Making a bootstrap see the offset charge of a Cooper-pair box with Josephson energy −cos φ + cos 4φ

An island has H = 4(n − g)² + V in units of e²/2C, with V = −cos φ + cos 4φ and offset charge g = 0.5. The phase has period 2π, and n = −i d/dφ counts Cooper pairs, with no cut-off. Bound the ground energy E₀.

Bounds, including those on the charging energy, ε and the shift, are rounded outwards (lower ones down, upper ones up). Gaps and percentages come from the printed numbers.

The charging energy is 4n² − 4n + 1. With u = exp(iφ), n − g has the same commutators as n, so squares alone can't prove more than the ground energy at g = 0. But charges are integers, which makes P = n(n − 1) nonnegative.

Subtracting
  2.8n(n − 1)
leaves the charging energy 1.2n² − 1.2n + 1, which is at least 0.7 for all real n. Its offset can only raise the energy, so E₀ ≥ 0.7 + min ε, where ε is the local energy of any exp F under 1.2n² + V. Take
  F = 0.34 cos φ − 0.05 cos 4φ
  ∂F = −0.34 sin φ + 0.2 sin 4φ
  ε = −0.09336 − 0.592 cos φ + 0.06936 cos 2φ + 0.0816 cos 3φ + 0.04 cos 4φ − 0.0816 cos 5φ + 0.024 cos 8φ
A sum of squares proves ε ≥ −0.58, so E₀ ≥ 0.12. On the charge states −1, 0, 1, 2,
  H = [9, −0.5, 0, 0; −0.5, 1, −0.5, 0; 0, −0.5, 1, −0.5; 0, 0, −0.5, 9],
and the vector (0.06, 1, 1, 0.06) gives E₀ ≤ 0.4708.

Level L imposes ⟨O†O⟩ ≥ 0 on products of up to L of V's exponentials, or up to L − 1 and one charge, and ⟨O†PO⟩ ≥ 0 on products of up to L − 1. The duals are checked exactly. The gap is the distance to the best upper bound, relative to the shift E₀(g) − E₀(0) ≈ 0.592.

L | free moments | lower bound without P | with P | gap | seconds
1 | 10 | −0.33 | 0.05 | 0.70 | 0.02
2 | 32 | −0.1298 | 0.4586 | 0.0064 | 0.06
3 | 56 | −0.1296187 | 0.4623861 | 4.2×10⁻⁶ | 0.3

A trial state with |n| ≤ 30 gives E₀ ≤ 0.4623886. At g = 0, the last bound without P and a similar trial state put E₀(0) in [−0.1296187, −0.1296186], so the shift lies in [0.5920047, 0.5920073]. At level 2 the heaviest term with P is about 3.1 O†PO, with O ≈ 1 − 0.1u − 0.1u⁻¹, rounded to tenths and without any smaller terms.

kept at level 2 (selected cases) | lower bound | part of the full gain
no P | −0.1298 | 0%
only ⟨P⟩ ≥ 0 | 0.3395 | 79.8%
everything | 0.4586 | 100%

The last optimum without P has ⟨n⟩ = g and ⟨n(n − 1)⟩ = −0.22, which no integer charge allows.

As the offset varies:

g | E₀, from level 2 and a trial state
0.1 | [−0.09488, −0.09431]
0.2 | [0.00848, 0.00937]
0.3 | [0.1704, 0.1718]
0.4 | [0.3577, 0.3596]